Lower bounds from spin-reflection positivity for a 16-site piece of the square lattice in the attractive Hubbard model

The sites, with one orbital each, lie on a square grid:

 1   2   3
 4   5   6   7
         8   9  10  11
            12  13  14
            15  16

The 21 nearest-neighbour bonds are 1–2–3, 4–5–6–7, 8–9–10–11, 12–13–14, 15–16, 1–4, 2–5, 3–6, 6–8, 7–9, 9–12, 10–13, 11–14, 12–15 and 13–16. The Hamiltonian is H = −t Σ hᵢⱼ + U Σ nᵢ↑nᵢ↓, where hᵢⱼ = Σσ (c†ᵢσ cⱼσ + h.c.) hops along a bond. Here t = 1 and U = −6, so energies are in units of t.

E(N) is the lowest energy of this finite lattice model with N electrons. We certify E(4) and its even neighbours.

Bounds are rounded outwards (lower ones down, upper ones up), unless marked ≈. Differences and percentages come from the printed numbers, and errors marked < are rounded up.

Every multiplet of 4 electrons has a state with two of each spin. Its amplitudes form a 120×120 matrix W, indexed by the up and down occupations a and b. H acts as L(W) = TW + WT + D∘W, where T is the one-body operator for two spinless fermions, ∘ multiplies entries and D(a, b) = −6a·b. So D is minus a Gram matrix.

Replacing a Hermitian W by |W| can't raise that term and changes no other, so some lowest state has W₀ ⪰ 0 (Lieb). If W ≻ 0 and L(W) ⪰ eW, then E(4) tr(W₀W) = tr(W₀L(W)) ≥ e tr(W₀W). This matrix form of Barta's bound needs only 120×120 factorizations for 14,400 amplitudes. The one-electron levels are ±2.859, ±2.526, ±1.801, ±1.414, ±0.968, ±0.515 and 0 (four times). W = 1 has L(W) = 2T − 12, so the lowest two give e ≈ 2×(−5.385) − 12 = −22.770. The best determinant found gives −14.75548 and a converged Lanczos vector −15.79220. Errors below are measured from the latter, as shares of the correlation energy between the two, 1.03672.

The matrix exp(−βT) is a number-projected BCS state, and multiplying its entries by exp(−gD), a Gutzwiller factor, keeps it positive. With tr W² = 1 and δ = 10⁻⁷ added to the diagonal, the largest e and the Rayleigh quotient bracket E(4) (a dash is below −100):

β | g = 0 | g = 0.05 | g = 0.1 | g = 0.2 | g = 0.3
0.15 | [−19.1, −14.2] | [−19.8, −13.7] | [−20.4, −13.4] | [−21.4, −12.8] | [−22.0, −12.4]
0.3 | [−20.1, −15.07] | [−17.8, −14.82] | [−18.7, −14.3] | [−20.1, −13.5] | [−21.2, −12.8]
0.4 | [−34, −15.14] | [−16.9, −15.16] | [−17.8, −14.84] | [−19.4, −13.9] | [−20.6, −13.1]
0.7 | [–, −14.4] | [−28, −15.24] | [−16.75, −15.43] | [−17.8, −14.7] | [−19.4, −13.7]
1.5 | [–, −13.2] | [−39, −14.3] | [−23.5, −15.10] | [−18.4, −15.37] | [−18.4, −14.4]
3 | [–, −12.7] | [−47, −13.7] | [−30, −14.5] | [−27, −15.27] | [−27, −14.6]

The best lower bound here, at β = 0.7 and g = 0.1, errs by 92%, and the best upper bound, at the same point, by 35%. Lanczos vectors grown from W = 1 needn't be positive, so δ is tuned for their lower bounds.

steps | least eigenvalue of W | δ | E(4) ≥ | error | E(4) ≤ | error
4 | −0.002 | 0.03 | −17.43 | 158% | −15.270 | 50%
8 | −0.01 | 0.03 | −17.74 | 188% | −15.701 | 8.8%
12 | −0.007 | 0.03 | −19.04 | 313% | −15.781 | 1.1%
16 | −5×10⁻⁴ | 0.003 | −17.50 | 165% | −15.7911 | 0.11%
24 | 8×10⁻⁵ | 10⁻⁴ | −16.06 | 26% | −15.79219 | 0.00096%
32 | 10⁻⁴ | 3×10⁻⁵ | −15.806 | 1.3% | −15.79220 | <0.0010%

After 90 Lanczos steps, W's eigenvalues begin 0.678, 0.326, 0.288, 0.234 and 0.214. With δ = 10⁻⁹ it proves −15.79221 ≤ E(4) ≤ −15.79220, in 0.08 s. Other sectors go the same way.

N | size of W | free electrons | E(N) ≥ | E(N) ≤ | E(N) − E(N − 2)
2 | 16 | −5.718 | −8.0014 | −8.0013 | –
4 | 120 | −10.770 | −15.7923 | −15.7922 | [−7.7910, −7.7908]
6 | 560 | −14.372 | −23.0964 | −23.0963 | [−7.3042, −7.3040]

So at N = 4 the next pair costs 0.4866 to 0.4870 more than the last, against 1.450 for free electrons.